# Anderson's bound from overlapping clusters, with boundary terms: 8 electrons in 6 orbitals of formic anhydride with its C2–O3–C4–O5 dihedral at 0°

Formic anhydride (C₂H₂O₃, SMILES O=COC=O, with its heavy atoms numbered from the left), with its C2–O3–C4–O5 dihedral at 0°. Bond lengths in Å: C4–O5 1.18; C4–H7 1.10. We keep 8 electrons in 6 atom-centred combinations of RHF/6-31G* orbitals, and freeze the other 30. They are 1 = sp(O5), 2 = sp(C4→H7), 3 = s(H7), 4 = p(O3), 5 = p(C4), 6 = p(O5). Only the Coulomb integrals (pp|qq) and the larger exchange integrals (pq|pq) are kept, and the mean field of the others is included in h. Off-diagonal elements of h that are smaller than 40 millihartree are dropped.

H = Σ h_pq E_pq + ½ Σ (pq|rs) (E_pq E_rs − δ_qr E_ps), where E_pq = a†_p↑ a_q↑ + a†_p↓ a_q↓. It is defined by these rounded integrals, in units of 5 millihartree, with h_pq = h_qp and (pq|rs) = (qp|rs) = (rs|pq). Any others are zero.
h11 = −774, h22 = −657, h33 = −494, h44 = −566, h55 = −631, h66 = −718, h12 = 9, h23 = −85, h45 = −26, h56 = −36
(11|11) = 177, (11|22) = 63, (11|33) = 46, (11|44) = 41, (11|55) = 66, (11|66) = 149, (22|22) = 170, (22|33) = 101, (22|44) = 66, (22|55) = 127, (22|66) = 71, (33|33) = 158, (33|44) = 49, (33|55) = 76, (33|66) = 51, (44|44) = 150, (44|55) = 67, (44|66) = 45, (55|55) = 130, (55|66) = 77, (66|66) = 164
(16|16) = 22, (25|25) = 15

Proved bounds are rounded outwards, and the gaps between them come from the printed numbers. Means, estimates and other approximate numbers below are rounded one at a time, so a list of them can miss its exact total in the last digit, and one that shows as zero may just be small. The bounds and gains that are used to compare choices come from unrounded coefficients, so a proof with rounded ones can differ from them. Choices that are combined are tuned again together, so their gains do not simply add.

The aim is to bound the lowest energy E of 8 electrons from below. If H is a sum of terms H_c on small clusters, and each has the lowest level e_c, then every H_c − e_c is a sum of squares, and E ≥ Σ e_c. Let z1 = E_11 − 1 be the excess of electrons in orbital 1, S1 its spin, T12 = E_12 + E_21 a hop and P12 = (E_12² + E_21²)/2 a pair hop, and so on.

## A trial state

For an upper bound use a Gutzwiller state ψ. Start from the determinant with these molecular orbitals, given as unnormalized combinations of orbitals 1 to 6:
two electrons in each of (50, −1, 1, 0, 0, 0), (0, 1, 1, 0, 0, 0), (0, 0, 0, 50, 7, −4) and (0, 0, 0, 0, 11, 25)
Expand it in occupations of the original orbitals, and multiply each term by g_p for every doubly occupied p, with g = (0.75, 0.95, 0.7, 0.65, 0.95, 0.45).
Summing exactly over its determinants gives ⟨z⟩ ≈ (1.00, 0.12, −0.12, 0.92, −0.21, 0.29) and E ≤ −3315.54.

## Making H short-ranged

Choose a few clusters so that every hop and exchange integral lies in one, preferring those whose couplings are strong and share an orbital: A = {1, 2, 3, 5}, B = {1, 2, 5, 6} and C = {2, 4, 5, 6}. We allow at most three clusters of four orbitals, and stop sooner if an extra one would add little in that respect.
In terms of the z, H has the constant −2763.5, the linear terms −331.5 z1 − 151.5 z2 − 92 z3 − 223 z4 − 160.5 z5 − 254 z6, and the repulsion ½ Σ J_pq z_p z_q, with J_pq = (pp|qq) − ½ (pq|pq) for p ≠ q and J_pp = (pp|pp). An exchange integral also contributes (pq|pq)(P_pq − 2 S_p·S_q). The repulsion reaches beyond the clusters, so split it into a part that fits inside them and a long-ranged part W(z) that is a sum of squares when the charges add up to zero. The more is kept inside, the less is lost with W. Tuned numerically for clusters that share each term equally, and rounded, the part inside is
−9.9 z1² + 2.3 z2² + 25.6 z3² + 45.9 z4² + 0.6 z5² + 28.1 z6² − 24.8 z1 z2 − 10.9 z1 z3 − 49 z1 z5 − z1 z6 − 35 z2 z3 − 11.5 z2 z4 + 4.8 z2 z5 − 9.9 z2 z6 − 9.5 z3 z5 − 20.7 z4 z5 − 5.2 z4 z6 − 29.9 z5 z6
Exact elimination shows that the rest, W, is nonnegative for charges that add up to zero. So W(z − m) ≥ 0 for m = (1, 0.1, −0.1, 0.9, −0.2, 0.3), which is near ⟨z⟩ and has the same sum as z. Dropping that square leaves W(z) − W(z − m), which has at most a constant and terms that are linear in z. Since Σ z = 2, we can also take a tuned chemical potential μ = −27.1 from every linear term and put it in the constant, which matters because the number of electrons in a cluster is not fixed. Then
H ≥ −3000.021 − 48.91 z1 + 37.42 z2 + 37.22 z3 − 102.15 z4 + 69.76 z5 − 28.77 z6 − 9.9 z1² + 2.3 z2² + 25.6 z3² + 45.9 z4² + 0.6 z5² + 28.1 z6² − 24.8 z1 z2 − 10.9 z1 z3 − 49 z1 z5 − z1 z6 − 35 z2 z3 − 11.5 z2 z4 + 4.8 z2 z5 − 9.9 z2 z6 − 9.5 z3 z5 − 20.7 z4 z5 − 5.2 z4 z6 − 29.9 z5 z6 + 9 T12 − 44 S1·S6 + 22 P16 − 85 T23 − 30 S2·S5 + 15 P25 − 26 T45 − 36 T56

## Equal shares

Divide each term about equally among the clusters that contain it:
HA = −24.5 z1 + 12.5 z2 + 37.22 z3 + 23.3 z5 − 5 z1² + 0.8 z2² + 25.6 z3² + 0.2 z5² − 12.4 z1 z2 + 4.5 T12 − 10.9 z1 z3 − 24.5 z1 z5 − 35 z2 z3 − 85 T23 + 1.6 z2 z5 − 10 S2·S5 + 5 P25 − 9.5 z3 z5
HB = −24.41 z1 + 12.5 z2 + 23.3 z5 − 14.4 z6 − 4.9 z1² + 0.8 z2² + 0.2 z5² + 14.1 z6² − 12.4 z1 z2 + 4.5 T12 − 24.5 z1 z5 − z1 z6 − 44 S1·S6 + 22 P16 + 1.6 z2 z5 − 10 S2·S5 + 5 P25 − 5 z2 z6 − 14.9 z5 z6 − 18 T56
HC = 12.42 z2 − 102.15 z4 + 23.16 z5 − 14.37 z6 + 0.7 z2² + 45.9 z4² + 0.2 z5² + 14 z6² − 11.5 z2 z4 + 1.6 z2 z5 − 10 S2·S5 + 5 P25 − 4.9 z2 z6 − 20.7 z4 z5 − 26 T45 − 5.2 z4 z6 − 15 z5 z6 − 18 T56

| cluster | lowest level, rounded down, with its three best numbers of electrons |
| --- | --- |
| A | −173.19 with 4 (singlet); −173.16 with 5 (doublet); −173.17 with 6 (singlet) |
| B | −56.18 with 2 (singlet); −56.14 with 5 (doublet); −56.13 with 6 (singlet) |
| C | −93.79 with 4 (singlet); −94.58 with 5 (doublet); −94.68 with 6 (singlet) |

So E ≥ −3000.021 − 173.19 − 56.18 − 94.68 = −3324.071.

## Where the clusters disagree

The bound can be low because we dropped a square, or because the separate ground states of the clusters fail to fit together into one state of all the electrons. To fit, they must at least agree about the orbitals that they share. We compare seven types of operator on those orbitals: charges, squared charges, products of charges, hops, spin couplings, pair hops and hops times charges, by which we mean (z_p + z_q) T_pq. Here are the means in those ground states, for up to three operators of each type, on which they differ most.

| operator | in each cluster | in ψ |
| --- | --- | --- |
| z1 | 1.00 in A, −0.61 in B | 1.00 |
| z2 | 0.15 in A, −1.00 in B, 0.96 in C | 0.12 |
| z5 | −1.00 in A, −0.80 in B, −0.37 in C | −0.21 |
| z2² | 0.43 in A, 1.00 in B, 1.00 in C | 0.41 |
| z5² | 1.00 in A, 0.82 in B, 0.52 in C | 0.39 |
| z6² | 0.82 in B, 0.57 in C | 0.39 |
| (z1 + z2) T12 | −0.05 in A, 0.00 in B | −0.06 |
| z1 z5 | −1.00 in A, 0.42 in B | −0.21 |
| P15 | 0.00 in A, −0.07 in B | 0.00 |
| z2 z5 | −0.15 in A, 0.80 in B, −0.41 in C | −0.03 |
| P25 | −0.03 in A, 0.00 in B, −0.19 in C | 0.00 |
| z2 z6 | −0.42 in B, 0.48 in C | 0.04 |
| T56 | 1.04 in B, 1.58 in C | 1.72 |
| S5·S6 | −0.14 in B, −0.30 in C | −0.43 |
| P56 | 0.13 in B, 0.22 in C | 0.24 |
| (z5 + z6) T56 | 0.00 in B, 0.09 in C | 0.08 |

Adding x times an operator to one cluster and taking it from another leaves the sum unchanged. To first order it raises the bound by x times the difference of the means, so it should be added where its mean is larger. But that holds only until another level of a cluster becomes its lowest, which can be almost at once, as tuning μ tends to leave two levels nearly tied. So the means are only a guide. Even operators that aren't in H can be moved.

Here is the bound when some types of operator may be moved in the best way, with μ and the split of the repulsion tuned again each time (computed, not proved). With exactly equal shares it is about −3323.84, and all the types together would give about −3316.34. To find which of them matter, add them one at a time, best first. Stop at four, or once all the rest would gain less than 1 millihartree or 8% of the remaining gap to the upper bound. Besides rounding, two things can make a proof fall short of these bounds: its tuning favours small coefficients, and leaves W a safety margin.

Alone: charges, −3316.95; squared charges, −3322.51; products of charges, −3322.54; hops, −3323.20; spin couplings, −3322.36; pair hops, −3323.15; hops times charges, −3323.17. Take the charges.

Adding next: squared charges, −3316.69; products of charges, −3316.83; hops, −3316.94; spin couplings, −3316.77; pair hops, −3316.69; hops times charges, −3316.79. Take the pair hops.

Adding next: squared charges, −3316.60; products of charges, −3316.63; hops, −3316.68; spin couplings, −3316.45; hops times charges, −3316.69. Take the spin couplings.

## A second bound

Tuned again for that choice, and rounded, the part inside is
67.6 z1² + 0.2 z2² + 21.3 z3² + 54.7 z4² + 1.5 z5² + 57.1 z6² − 16.5 z1 z2 − 6.7 z1 z3 − 18.1 z1 z5 + 92.6 z1 z6 − 41.4 z2 z3 − 9.8 z2 z4 + 2.4 z2 z5 − 6.8 z2 z6 − 14.4 z3 z5 − 16.7 z4 z5 − 11.3 z5 z6
Exact elimination shows that the new W is also nonnegative for charges that add up to zero. With the same m, and μ = −7.8,
H ≥ −2852.073 − 245.52 z1 + 6.66 z2 + 12.52 z3 − 138.22 z4 + 10.49 z5 − 160.34 z6 + 67.6 z1² + 0.2 z2² + 21.3 z3² + 54.7 z4² + 1.5 z5² + 57.1 z6² − 16.5 z1 z2 − 6.7 z1 z3 − 18.1 z1 z5 + 92.6 z1 z6 − 41.4 z2 z3 − 9.8 z2 z4 + 2.4 z2 z5 − 6.8 z2 z6 − 14.4 z3 z5 − 16.7 z4 z5 − 11.3 z5 z6 + 9 T12 − 44 S1·S6 + 22 P16 − 85 T23 − 30 S2·S5 + 15 P25 − 26 T45 − 36 T56

Letting the charges, pair hops and spin couplings move, and rounding, gives
HA = −81.6 z1 − 12.7 z2 + 12.52 z3 + 7.3 z5 + 33.8 z1² + 0.1 z2² + 21.3 z3² + 0.5 z5² − 8.3 z1 z2 + 4.5 T12 − 6.7 z1 z3 − 9.1 z1 z5 + 4 P15 − 41.4 z2 z3 − 85 T23 + 0.8 z2 z5 − 20.1 S2·S5 + 12.8 P25 − 14.4 z3 z5
HB = −163.92 z1 + 9.2 z2 − 0.4 z5 − 128.7 z6 + 33.8 z1² + 0.1 z2² + 0.5 z5² + 28.6 z6² − 8.2 z1 z2 + 4.5 T12 − 9 z1 z5 − 4 P15 + 92.6 z1 z6 − 44 S1·S6 + 22 P16 + 0.8 z2 z5 − 2.4 S2·S5 + 0.7 P25 − 3.4 z2 z6 + 1.8 S2·S6 − 5.7 z5 z6 − 18 T56
HC = 10.16 z2 − 138.22 z4 + 3.59 z5 − 31.64 z6 + 54.7 z4² + 0.5 z5² + 28.5 z6² − 9.8 z2 z4 + 0.8 z2 z5 − 7.5 S2·S5 + 1.5 P25 − 3.4 z2 z6 − 1.8 S2·S6 − 16.7 z4 z5 − 26 T45 − 5.6 z5 z6 − 18 T56

| cluster | lowest level, rounded down, with its three best numbers of electrons |
| --- | --- |
| A | −191.07 with 4 (singlet); −191.17 with 5 (doublet); −191.26 with 6 (singlet) |
| B | −156.76 with 4 (singlet); −156.73 with 5 (doublet); −156.67 with 6 (triplet) |
| C | −116.68 with 4 (singlet); −116.64 with 5 (doublet); −116.72 with 6 (singlet) |

So E ≥ −2852.073 − 191.26 − 156.76 − 116.72 = −3316.813.

The lower bound is at most 1.28 below the upper bound. Evaluating each nonnegative part in ψ shows where that slack lies.

| part | slack |
| --- | --- |
| the dropped square W(z − m) | 0.14 |
| cluster A, above its lowest level | 0.65 |
| cluster B, above its lowest level | 0.28 |
| cluster C, above its lowest level | 0.21 |

## Result

So, rounding outwards, −3316.82 ≤ E ≤ −3315.54 is proved for this Hamiltonian. The window is 1.28 wide (about 6.4 millihartree). Diagonalizing in floating point gives E ≈ −3316.33, which isn't part of the proof.

# The same method for 8 electrons in 6 orbitals of formic anhydride with its C2–O3–C4–O5 dihedral at 90°

Formic anhydride (C₂H₂O₃, SMILES O=COC=O, with its heavy atoms numbered from the left), turned about its O3–C4 bond so that the dihedral C2–O3–C4–O5 is 90° (from 0°). Bond lengths in Å: C4–O5 1.18; C4–H7 1.10. We keep 8 electrons in 6 atom-centred combinations of RHF/6-31G* orbitals, and freeze the other 30. They are 1 = sp(O5), 2 = sp(C4→H7), 3 = s(H7), 4 = p(O3), 5 = p(C4), 6 = p(O5). Only the Coulomb integrals (pp|qq) and the larger exchange integrals (pq|pq) are kept, and the mean field of the others is included in h. Off-diagonal elements of h that are smaller than 40 millihartree are dropped.

H = Σ h_pq E_pq + ½ Σ (pq|rs) (E_pq E_rs − δ_qr E_ps), where E_pq = a†_p↑ a_q↑ + a†_p↓ a_q↓. It is defined by these rounded integrals, in units of 5 millihartree, with h_pq = h_qp and (pq|rs) = (qp|rs) = (rs|pq). Any others are zero.
h11 = −771, h22 = −656, h33 = −496, h44 = −573, h55 = −622, h66 = −715, h12 = 8, h23 = −84, h24 = 19, h56 = −37
(11|11) = 177, (11|22) = 63, (11|33) = 46, (11|44) = 41, (11|55) = 66, (11|66) = 149, (22|22) = 170, (22|33) = 101, (22|44) = 66, (22|55) = 126, (22|66) = 71, (33|33) = 158, (33|44) = 50, (33|55) = 75, (33|66) = 51, (44|44) = 146, (44|55) = 68, (44|66) = 46, (55|55) = 128, (55|66) = 77, (66|66) = 163
(16|16) = 22, (25|25) = 15

The aim is to bound the lowest energy E of 8 electrons from below.

## A trial state

For an upper bound use a Gutzwiller state ψ. Start from the determinant with these molecular orbitals, given as unnormalized combinations of orbitals 1 to 6:
two electrons in each of (50, −1, 1, 0, 0, 0), (0, 1, 1, 0, 0, 0), (0, −2, 3, 50, 0, 0) and (0, 0, 0, 0, 16, 25)
Expand it in occupations of the original orbitals, and multiply each term by g_p for every doubly occupied p, with g = (0.9, 0.95, 0.75, 0.9, 0.65, 0.65).
Summing exactly over its determinants gives ⟨z⟩ ≈ (1.00, 0.10, −0.09, 0.99, −0.27, 0.27) and E ≤ −3306.70.

## Making H short-ranged

Choose a few clusters so that every hop and exchange integral lies in one, preferring those whose couplings are strong and share an orbital: A = {1, 2, 3, 4}, B = {1, 2, 5, 6} and C = {2, 3, 4, 5}. We allow at most three clusters of four orbitals, and stop sooner if an extra one would add little in that respect.
In terms of the z, H has the constant −2755.5, the linear terms −328.5 z1 − 151.5 z2 − 94 z3 − 229 z4 − 153.5 z5 − 250.5 z6, and the repulsion ½ Σ J_pq z_p z_q, with J_pq = (pp|qq) − ½ (pq|pq) for p ≠ q and J_pp = (pp|pp). An exchange integral also contributes (pq|pq)(P_pq − 2 S_p·S_q). The repulsion reaches beyond the clusters, so split it into a part that fits inside them and a long-ranged part W(z) that is a sum of squares when the charges add up to zero. Tuned numerically for clusters that share each term equally, and rounded, the part inside is
69.5 z1² + 1.5 z2² + 30.1 z3² + 51.6 z4² + 0.5 z5² + 50.5 z6² − 24.6 z1 z2 − 7.3 z1 z3 + 1.6 z1 z4 − 14.4 z1 z5 + 90.5 z1 z6 − 31.3 z2 z3 − 30.4 z2 z4 − 0.6 z2 z5 − 14.2 z2 z6 − 12.1 z3 z4 − 9.9 z3 z5 − 11.2 z4 z5 − 17.4 z5 z6
Exact elimination shows that the rest, W, is nonnegative for charges that add up to zero. So W(z − m) ≥ 0 for m = (1, 0.1, −0.1, 1, −0.3, 0.3), which is near ⟨z⟩ and has the same sum as z. Dropping that square leaves W(z) − W(z − m), which has at most a constant and terms that are linear in z. Since Σ z = 2, we can also take a tuned chemical potential μ = −20.8 from every linear term and put it in the constant, which matters because the number of electrons in a cluster is not fixed. Then
H ≥ −2863.94 − 236.74 z1 + 46.6 z2 + 35.48 z3 − 132.53 z4 + 20.54 z5 − 142.5 z6 + 69.5 z1² + 1.5 z2² + 30.1 z3² + 51.6 z4² + 0.5 z5² + 50.5 z6² − 24.6 z1 z2 − 7.3 z1 z3 + 1.6 z1 z4 − 14.4 z1 z5 + 90.5 z1 z6 − 31.3 z2 z3 − 30.4 z2 z4 − 0.6 z2 z5 − 14.2 z2 z6 − 12.1 z3 z4 − 9.9 z3 z5 − 11.2 z4 z5 − 17.4 z5 z6 + 8 T12 − 44 S1·S6 + 22 P16 − 84 T23 + 19 T24 − 30 S2·S5 + 15 P25 − 37 T56

## Equal shares

Divide each term about equally among the clusters that contain it:
HA = −118.4 z1 + 15.5 z2 + 17.7 z3 − 66.3 z4 + 34.8 z1² + 0.5 z2² + 15.1 z3² + 25.8 z4² − 12.3 z1 z2 + 4 T12 − 7.3 z1 z3 + 1.6 z1 z4 − 15.7 z2 z3 − 42 T23 − 15.2 z2 z4 + 9.5 T24 − 6 z3 z4
HB = −118.34 z1 + 15.5 z2 + 10.3 z5 − 142.5 z6 + 34.7 z1² + 0.5 z2² + 0.3 z5² + 50.5 z6² − 12.3 z1 z2 + 4 T12 − 14.4 z1 z5 + 90.5 z1 z6 − 44 S1·S6 + 22 P16 − 0.3 z2 z5 − 15 S2·S5 + 7.5 P25 − 14.2 z2 z6 − 17.4 z5 z6 − 37 T56
HC = 15.6 z2 + 17.78 z3 − 66.23 z4 + 10.24 z5 + 0.5 z2² + 15 z3² + 25.8 z4² + 0.2 z5² − 15.6 z2 z3 − 42 T23 − 15.2 z2 z4 + 9.5 T24 − 0.3 z2 z5 − 15 S2·S5 + 7.5 P25 − 6.1 z3 z4 − 9.9 z3 z5 − 11.2 z4 z5

| cluster | lowest level, rounded down, with its three best numbers of electrons |
| --- | --- |
| A | −161.07 with 5 (doublet); −194.46 with 6 (singlet); −163.63 with 7 (doublet) |
| B | −138.05 with 4 (singlet); −138.07 with 5 (doublet); −138.1 with 6 (singlet) |
| C | −112.03 with 4 (singlet); −112.02 with 5 (doublet); −112.1 with 6 (singlet) |

So E ≥ −2863.94 − 194.46 − 138.1 − 112.1 = −3308.6.

## Where the clusters disagree

The bound can be low because we dropped a square, or because the separate ground states of the clusters fail to fit together into one state of all the electrons. Here are the means in those ground states, for up to three operators of each type, on which they differ most.

| operator | in each cluster | in ψ |
| --- | --- | --- |
| z2 | 0.13 in A, 0.98 in B, 0.01 in C | 0.10 |
| z3 | −0.12 in A, 0.00 in C | −0.09 |
| z5 | −0.32 in B, 1.00 in C | −0.27 |
| z2² | 0.42 in A, 1.00 in B, 0.41 in C | 0.43 |
| z5² | 0.44 in B, 1.00 in C | 0.38 |
| z1 z2 | 0.13 in A, 0.97 in B | 0.10 |
| T12 | −0.06 in A, −0.01 in B | −0.08 |
| (z1 + z2) T12 | −0.04 in A, 0.00 in B | −0.05 |
| z2 z5 | −0.35 in B, 0.01 in C | −0.03 |
| P25 | −0.14 in B, −0.03 in C | 0.00 |
| z3 z4 | −0.12 in A, 0.00 in C | −0.10 |
| T34 | 0.23 in A, 0.19 in C | 0.21 |

Here is the bound when some types of operator may be moved in the best way, with μ and the split of the repulsion tuned again each time (computed, not proved). With exactly equal shares it is about −3308.41, and all the types together would give about −3307.51.

Alone: charges, −3307.84; squared charges, −3308.01; products of charges, −3308.01; hops, −3308.15; spin couplings, −3308.28; pair hops, −3308.39; hops times charges, −3308.27. Take the charges.

Adding next: squared charges, −3307.78; products of charges, −3307.81; hops, −3307.81; spin couplings, −3307.83; pair hops, −3307.83; hops times charges, −3307.82. Take the squared charges.

Adding next: products of charges, −3307.77; hops, −3307.61; spin couplings, −3307.67; pair hops, −3307.68; hops times charges, −3307.77. Take the hops.

## A second bound

Tuned again for that choice, and rounded, the part inside is
71.4 z1² + 28.9 z2² + 50.1 z3² + 49.1 z4² + 9.1 z5² + 59.4 z6² − 10.2 z1 z2 − 6 z1 z5 + 98.8 z1 z6 + 16 z2 z3 − 14 z2 z4 + 7.5 z2 z5 − 7.2 z2 z6 − 2.8 z3 z4 − 8.8 z3 z5 − 10.8 z4 z5
Exact elimination shows that the new W is also nonnegative for charges that add up to zero. With the same m, and μ = −28.9,
H ≥ −2881.06 − 231.52 z1 + 23.48 z2 + 26.58 z3 − 118.42 z4 + 19.08 z5 − 143.52 z6 + 71.4 z1² + 28.9 z2² + 50.1 z3² + 49.1 z4² + 9.1 z5² + 59.4 z6² − 10.2 z1 z2 − 6 z1 z5 + 98.8 z1 z6 + 16 z2 z3 − 14 z2 z4 + 7.5 z2 z5 − 7.2 z2 z6 − 2.8 z3 z4 − 8.8 z3 z5 − 10.8 z4 z5 + 8 T12 − 44 S1·S6 + 22 P16 − 84 T23 + 19 T24 − 30 S2·S5 + 15 P25 − 37 T56

Letting the charges, squared charges and hops move, and rounding, gives
HA = −82.2 z1 + 13.2 z2 + 13.3 z3 − 59.2 z4 + 35.7 z1² + 9.6 z2² + 19.9 z3² + 24.5 z4² − 5.1 z1 z2 + 4.5 T12 + 8 z2 z3 − 28.5 T23 − 7 z2 z4 + 8.4 T24 − 1.4 z3 z4
HB = −149.32 z1 + 7.8 z2 + 9.6 z5 − 143.52 z6 + 35.7 z1² + 0.1 z2² + 8.8 z5² + 59.4 z6² − 5.1 z1 z2 + 3.5 T12 − 6 z1 z5 + 98.8 z1 z6 − 44 S1·S6 + 22 P16 + 3.8 z2 z5 − 15 S2·S5 + 7.5 P25 − 7.2 z2 z6 − 37 T56
HC = 2.48 z2 + 13.28 z3 − 59.22 z4 + 9.48 z5 + 19.2 z2² + 30.2 z3² + 24.6 z4² + 0.3 z5² + 8 z2 z3 − 55.5 T23 − 7 z2 z4 + 10.6 T24 + 3.7 z2 z5 − 15 S2·S5 + 7.5 P25 − 1.4 z3 z4 − 8.8 z3 z5 − 10.8 z4 z5

| cluster | lowest level, rounded down, with its three best numbers of electrons |
| --- | --- |
| A | −106.39 with 5 (doublet); −130.13 with 6 (singlet); −90.63 with 7 (doublet) |
| B | −167.76 with 4 (singlet); −167.83 with 5 (doublet); −167.84 with 6 (singlet) |
| C | −128.84 with 4 (singlet); −128.87 with 5 (doublet); −128.95 with 6 (singlet) |

So E ≥ −2881.06 − 130.13 − 167.84 − 128.95 = −3307.98.

The lower bound is at most 1.28 below the upper bound.

| part | slack |
| --- | --- |
| the dropped square W(z − m) | 0.00 |
| cluster A, above its lowest level | 0.03 |
| cluster B, above its lowest level | 0.69 |
| cluster C, above its lowest level | 0.56 |

## Result

So −3307.98 ≤ E ≤ −3306.70 is proved for this Hamiltonian. The window is 1.28 wide (about 6.4 millihartree). Diagonalizing in floating point gives E ≈ −3307.47, which isn't part of the proof.